Smearing bounds for a quantum plasma of two species

Point charges Z fill space on a rigid background of charge density −3/(4πr_s³), with Coulomb forces, in Hartree units. We bound the ground-state energy per particle, ε, at r_s = 0.06, 0.3, 2 and 15.

Species | Fixed share | Z | Mass | Statistics
A | 0.6 | 2 | 1 | Bose
B | 0.4 | 3 | 5 | Bose

Bounds are rounded outwards (lower ones down, upper ones up), and each species' trial energy is rounded up. Gaps come from the printed numbers.

Following Lieb and Narnhofer, smear each charge over a radius R, with a share Q(y) of it within yR. By Newton's theorem that lowers the repulsion, and with the self-energies Z²α/R added the electrostatic energy is positive. Here α = (1 + ∫₀¹Q²/y² dy)/2. The background costs ZβR²/(2r_s³) more, with β = ∫₀¹y² dQ. The best R = r_s∛(Zα/β) bounds the potential energy by −cZ^(5/3)/r_s, where c = (3/2)∛(α²β).

(a) The density ∝ (1 + y)(1 − y)² has Q = (20/3)y³ − 5y⁴ − 4y⁵ + (10/3)y⁶, so Q²/y² = (400/9)y⁴ − (200/3)y⁵ − (85/3)y⁶ + (760/9)y⁷ − (52/3)y⁸ − (80/3)y⁹ + (100/9)y¹⁰. Then 2α = 1 + 80/9 − 100/9 − 85/21 + 95/9 − 52/27 − 8/3 + 100/99 = 3541/2079, and β = 4 − 10/3 − 20/7 + 5/2 = 13/42. So ∛(α/β) = 1.401 and c ≤ 0.9117.

(b) The density ∝ (1 + 5y³)(1 − y²)/y² has Q = (12/13)y − (4/13)y³ + (15/13)y⁴ − (10/13)y⁶, so Q²/y² = 144/169 − (96/169)y² + (360/169)y³ + (16/169)y⁴ − (360/169)y⁵ + (225/169)y⁶ + (80/169)y⁷ − (300/169)y⁸ + (100/169)y¹⁰. Then 2α = 1 + 144/169 − 32/169 + 90/169 + 16/845 − 60/169 + 225/1183 + 10/169 − 100/507 + 100/1859 = 383576/195195, and β = 4/13 − 12/65 + 10/13 − 15/26 = 41/130. So ∛(α/β) = 1.461 and c ≤ 1.0092.

(c) The density ∝ (1 − y³)²/y² has Q = (14/9)y − (7/9)y⁴ + (2/9)y⁷, so Q²/y² = 196/81 − (196/81)y³ + (35/27)y⁶ − (28/81)y⁹ + (4/81)y¹². Then 2α = 1 + 196/81 − 49/81 + 5/27 − 14/405 + 4/1053 = 193/65, and β = 14/27 − 14/27 + 14/81 = 14/81. So ∛(α/β) = 2.048 and c ≤ 1.0874.

The uniform ball has α = β = 3/5 and c = 9/10, the best of these. Here ⟨Z^(5/3)⟩ = 0.6 × 3.1748 + 0.4 × 6.2403 = 4.4010, which one radius for all would raise to ∛(⟨Z²⟩²⟨Z⟩) = ∛(6² × 2.4) = 4.4208. The kinetic energy is dropped. From above, bosons take a Bogoliubov state or a bcc crystal of Gaussians. The species are either mixed but independent, or apart in neutral domains, and the table has each one's energy per particle.

r_s | 0.06 | 0.3 | 2 | 15
ε ≥, uniform balls of one radius | −66.32 | −13.27 | −1.990 | −0.2653
ε ≥, (a) | −66.88 | −13.38 | −2.007 | −0.2675
ε ≥, (b) | −74.03 | −14.81 | −2.221 | −0.2961
ε ≥, (c) | −79.77 | −15.96 | −2.393 | −0.3191
ε ≥, uniform balls with R ∝ ∛Z | −66.02 | −13.21 | −1.981 | −0.2641
A mixed | −10.85 (Bogoliubov) | −2.63 (Bogoliubov) | −0.599 (crystal) | −0.1246 (crystal)
B mixed | −27.56 (Bogoliubov) | −9.79 (crystal) | −1.927 (crystal) | −0.2816 (crystal)
ε ≤, mixed | −17.53 | −5.49 | −1.130 | −0.1874
A apart | −13.16 (Bogoliubov) | −3.24 (Bogoliubov) | −0.680 (crystal) | −0.1529 (crystal)
B apart | −34.30 (Bogoliubov) | −11.55 (crystal) | −2.384 (crystal) | −0.3527 (crystal)
ε ≤, apart | −21.61 | −6.56 | −1.361 | −0.2328
best gap/(0.9⟨Z^(5/3)⟩/r_s) | 67% | 50% | 31% | 12%